Squares of differential operators for a position-dependent mass

(a) On the line, with p = −i d/dx, let H = (1/2)px²p + p² + (1/2)x⁴ + x. Enclose E₀, the infimum of ⟨H⟩.
(b) As in (a), with H = 3px²p + p² + (1/2)x⁴ + x.

Bounds are rounded outwards (lower ones down, upper ones up). Gaps and percentages come from the rounded numbers as printed.

(a) H is real, so take ψ real. Products are reduced by parts: ∫fψψ′ = −½∫f′ψ².

The squares
  (1/2)‖x²ψ − (5/8)ψ′ − (1/2)ψ‖² = ⟨(25/128)p² + (1/2)x⁴ − (1/2)x² + (5/8)x + 1/8⟩
  (1/2)‖xψ′‖² = ⟨(1/2)px²p⟩
  (103/128)‖ψ′ + (80/103)xψ + (28/103)ψ‖² = ⟨(103/128)p² + (50/103)x² + (35/103)x − 233/412⟩
  (3/206)‖xψ + (29/24)ψ‖² = ⟨(3/206)x² + (29/824)x + 841/39552⟩
add up to ⟨H − 161/384⟩, so E₀ ≥ 161/384 > 0.419.

Mixing xψ′ into the squares does better:
  (1/2)‖x²ψ + (5/6)xψ′ − (1/6)ψ′ − (1/6)ψ‖² = ⟨(25/72)px²p − (5/36)pxp + (1/72)p² + (1/2)x⁴ − (17/12)x² + (1/6)x + 1/12⟩
  (11/72)‖xψ′ + (5/11)ψ′ + (6/11)xψ + (71/110)ψ‖² = ⟨(11/72)px²p + (5/36)pxp + (25/792)p² + (1/22)x² − (13/220)x − 641/8800⟩
  (21/22)‖ψ′ + (149/126)xψ + (3/8)ψ‖² = ⟨(21/22)p² + (22201/16632)x² + (149/176)x − 4201/4224⟩
  (55/1512)‖xψ + (63/100)ψ‖² = ⟨(55/1512)x² + (11/240)x + 231/16000⟩
These add up to ⟨H − 7757/8000⟩, so E₀ ≥ 7757/8000 > 0.969.

The state e^(−2(x + 1/3)²/3) has ⟨px²p⟩ = 89/108, ⟨p²⟩ = 2/3, ⟨x⁴⟩ = 3547/5184 and ⟨x⟩ = −1/3, so E₀ ≤ 89/216 + 2/3 + 3547/10368 − 1/3 = 11275/10368 < 1.088.

So 0.969 ≤ E₀ ≤ 1.088, a gap of 8.4% of the height above the least value of H's Weyl symbol (1.42). Numerically (uncertified) E₀ ≈ 1.0754. On the same scale the lower bounds 0.419 and 0.969 miss it by 46% and 7.5%, and the upper by 0.89%.

(b) The squares
  (1/2)‖x²ψ − (5/8)ψ′ − (1/2)ψ‖² = ⟨(25/128)p² + (1/2)x⁴ − (1/2)x² + (5/8)x + 1/8⟩
  3‖xψ′‖² = ⟨3px²p⟩
  (103/128)‖ψ′ + (80/103)xψ + (28/103)ψ‖² = ⟨(103/128)p² + (50/103)x² + (35/103)x − 233/412⟩
  (3/206)‖xψ + (29/24)ψ‖² = ⟨(3/206)x² + (29/824)x + 841/39552⟩
add up to ⟨H − 161/384⟩, so E₀ ≥ 161/384 > 0.41.

Mixing xψ′ into the squares does better:
  (1/2)‖x²ψ + (19/8)xψ′ + (1/8)ψ′ + (7/8)ψ‖² = ⟨(361/128)px²p + (19/64)pxp + (1/128)p² + (1/2)x⁴ − (43/16)x² − (1/8)x − 21/32⟩
  (23/128)‖xψ′ − (19/23)ψ′ − (32/23)xψ + (3/23)ψ‖² = ⟨(23/128)px²p − (19/64)pxp + (361/2944)p² + (8/23)x² + (10/23)x − 167/736⟩
  (20/23)‖ψ′ + (261/160)xψ + (79/320)ψ‖² = ⟨(20/23)p² + (68121/29440)x² + (20619/29440)x − 160799/117760⟩
  (33/1280)‖xψ − (13/66)ψ‖² = ⟨(33/1280)x² − (13/1280)x + 169/168960⟩
These add up to ⟨H − 4747/2112⟩, so E₀ ≥ 4747/2112 > 2.24.

The state e^(−x²/2) has ⟨px²p⟩ = 3/4, ⟨p²⟩ = 1/2, ⟨x⁴⟩ = 3/4 and ⟨x⟩ = 0, so E₀ ≤ 9/4 + 1/2 + 3/8 = 25/8 < 3.13.

So 2.24 ≤ E₀ ≤ 3.13, a gap of 49% of the height above the least value of H's Weyl symbol (1.83). Numerically (uncertified) E₀ ≈ 2.733. On the same scale the lower bounds 0.41 and 2.24 miss it by 127% and 27%, and the upper by 22%.